Sturmian bounds for H₅⁴⁺ as an uneven chain

Nuclei 1–5, each of charge 1, are fixed on the z axis at 0, 1.5, 3.75, 5.25 and 7.5. An electron in ℝ³, at distances r₁, …, r₅ from them, has H = −½Δ − 1/r₁ − … − 1/r₅ in atomic units. We enclose its ground energy E.

Bounds are rounded outwards (lower ones down, upper ones up), and the ratios Mv/v up for E's lower bound and down for its upper one. Gaps and percentages of −E come from the printed bounds.

The point group is C∞v, and no two sites are equivalent. The table gives the distances Rᵢⱼ, the potential of the other charges Zⱼ, and ⟨H⟩ (rounded up) in each nucleus's own 1s orbital. Distances, overlaps and matrices are shown rounded, but used unrounded.
site | to 1 | to 2 | to 3 | to 4 | to 5 | Σ Zⱼ/Rᵢⱼ | 1s energy
1 | 0 | 1.5 | 3.75 | 5.25 | 7.5 | 1.26 | −1.67
2 | 1.5 | 0 | 2.25 | 3.75 | 6 | 1.54 | −1.94
3 | 3.75 | 2.25 | 0 | 1.5 | 3.75 | 1.64 | −2.04
4 | 5.25 | 3.75 | 1.5 | 0 | 2.25 | 1.57 | −1.96
5 | 7.5 | 6 | 3.75 | 2.25 | 0 | 1.01 | −1.49
Site 3 gives E ≤ −2.04, and merging all 5 units of charge gives E ≥ −12.5.

In the inner product of −½Δ + k²/2, k/rᵢ = Σₙ Pᵢₙ/n, where Pᵢₙ projects on the n² Sturmians of shell n about site i (hydrogen orbitals, all with exponent k). So H ≥ −k²/2 exactly when K = Σ ZᵢPᵢₙ/n is at most k (Birman–Schwinger). Past shell N, replacing 1/n by 1/(N+1) raises K and gives a lower bound on E, while replacing it by 0 gives an upper bound. As Σₙ Pᵢₙ = 1, either leaves a finite matrix.

For N = 1, K ≤ 2.5 + ½Σ ZᵢPᵢ₁, and that sum's nonzero eigenvalues are those of Mᵢⱼ = S(Rᵢⱼ)Zⱼ, with the overlap S(R) = (1+kR)e^(−kR). For a positive v, the top one lies between the least and greatest (Mv)ᵢ/vᵢ (Collatz–Wielandt). At k = 3.1, S(1.5) = 0.054, S(2.25) = 0.0075 and the rest are under 0.0005. Here are M and a v:
M | 1 | 2 | 3 | 4 | 5 | v | Mv/v
1 | 1 | 0.054 | <0.001 | <0.001 | <0.001 | 1 | 1.055
2 | 0.054 | 1 | 0.007 | <0.001 | <0.001 | 1 | 1.062
3 | <0.001 | 0.007 | 1 | 0.054 | <0.001 | 1 | 1.062
4 | <0.001 | <0.001 | 0.054 | 1 | 0.007 | 1 | 1.062
5 | <0.001 | <0.001 | <0.001 | 0.007 | 1 | 1 | 1.008
So K ≤ 2.5 + 1.062/2 ≤ 3.1, and E ≥ −4.805.
For the upper bound, K ≥ Σ ZᵢPᵢ₁. At k = 1.45, S(1.5) = 0.361, S(2.25) = 0.163, S(3.75) = 0.028, S(5.25) = 0.0043, S(6) = 0.0016 and the rest are under 0.0005. Here are M and a v:
M | 1 | 2 | 3 | 4 | 5 | v | Mv/v
1 | 1 | 0.361 | 0.028 | 0.004 | <0.001 | 4 | 1.498
2 | 0.361 | 1 | 0.163 | 0.028 | 0.002 | 5 | 1.513
3 | 0.028 | 0.163 | 1 | 0.361 | 0.028 | 6 | 1.464
4 | 0.004 | 0.028 | 0.361 | 1 | 0.163 | 5 | 1.529
5 | <0.001 | 0.002 | 0.028 | 0.163 | 1 | 2 | 1.496
So K reaches 1.464 ≥ 1.45, and E ≤ −1.05125.

More shells, with k tuned, give these bounds in interval arithmetic. Only functions invariant under C∞v are needed, as the ground state is positive.
N | functions | tail 5/(N+1) | lower | upper | gap/(−E) | time
1 | 5 | 5/2 | −4.60 | −1.09 | 160% | 20 ms
2 | 15 | 5/3 | −3.01 | −1.40 | 73% | 20 ms
3 | 30 | 5/4 | −2.52 | −1.69 | 38% | 20 ms
4 | 50 | 1 | −2.34 | −1.88 | 21% | 20 ms
6 | 105 | 5/7 | −2.23 | −2.10 | 5.9% | 30 ms
8 | 180 | 5/9 | −2.208 | −2.165 | 2.0% | 50 ms
12 | 390 | 5/13 | −2.199 | −2.186 | 0.59% | 0.1 s
16 | 680 | 5/17 | −2.1960 | −2.1909 | 0.23% | 0.3 s
20 | 1050 | 5/21 | −2.1952 | −2.1924 | 0.13% | 0.9 s
From N = 12 to 20 the gap falls like N^−3.0. The upper bound passes site 3's −2.04 by N = 6. An uncertified Ritz calculation in 251 Gaussians gives −2.1941.

A cut only misprices the weight beyond it. Here, uncertified, are the N = 20 trial state's weights ⟨Pᵢₙ⟩ in percent, the Gaussians' ⟨1/rᵢ⟩ = −∂E/∂Zᵢ, and the same derivative of the N = 2 lower bound.
site | n=1 | 2 | 3 | 4 | 5 | 6 | 7 | 8 | n>8 | ⟨1/rᵢ⟩ | at N=2
1 | 2.5 | 5.2 | 9.1 | 12.6 | 17.3 | 20.1 | 13.9 | 6.9 | 12.4 | 0.303 | 1.01
2 | 12.4 | 11.7 | 20.1 | 23.9 | 16.8 | 6.5 | 3.2 | 1.6 | 3.8 | 0.501 | 1.10
3 | 50.7 | 27.4 | 13.7 | 3.6 | 2.9 | 0.1 | 0.6 | 0.2 | 0.8 | 0.974 | 1.23
4 | 34.3 | 28.2 | 19.4 | 7.7 | 3.7 | 2.4 | 1.5 | 0.8 | 2.0 | 0.807 | 1.15
5 | 0.8 | 3.5 | 12.4 | 23.3 | 23.2 | 14.6 | 7.9 | 4.5 | 9.8 | 0.305 | 0.719
So ⟨−½Δ⟩ ≈ −2.194 + 0.303 + 0.501 + 0.974 + 0.807 + 0.305 ≈ 0.70. Cutting only some sites from 16 shells to 2 drops the lower bound from −2.196 to −2.439 for {1} (11% of −E), −2.415 for {5} (10%), −2.334 for {2} (6.3%), −2.287 for {4} (4.2%) and −2.222 for {3} (1.2%).

Taking one nucleus away, with the others fixed, releases its repulsion less the rise in E:
removed | N | new E | repulsion lost | net energy released
1 | 16 | [−1.9463, −1.9432] | [1.2571, 1.2572] | [1.0051, 1.0111]
2 | 16 | [−1.8320, −1.8274] | [1.5444, 1.5445] | [1.1766, 1.1841]
3 | 16 | [−1.6346, −1.6257] | [1.6444, 1.6445] | [1.074, 1.087]
4 | 16 | [−1.7856, −1.7790] | [1.5682, 1.5683] | [1.1520, 1.1615]
5 | 16 | [−1.9346, −1.9315] | [1.0111, 1.0112] | [0.7474, 0.7534]
Losing nucleus 2 provably releases most among these.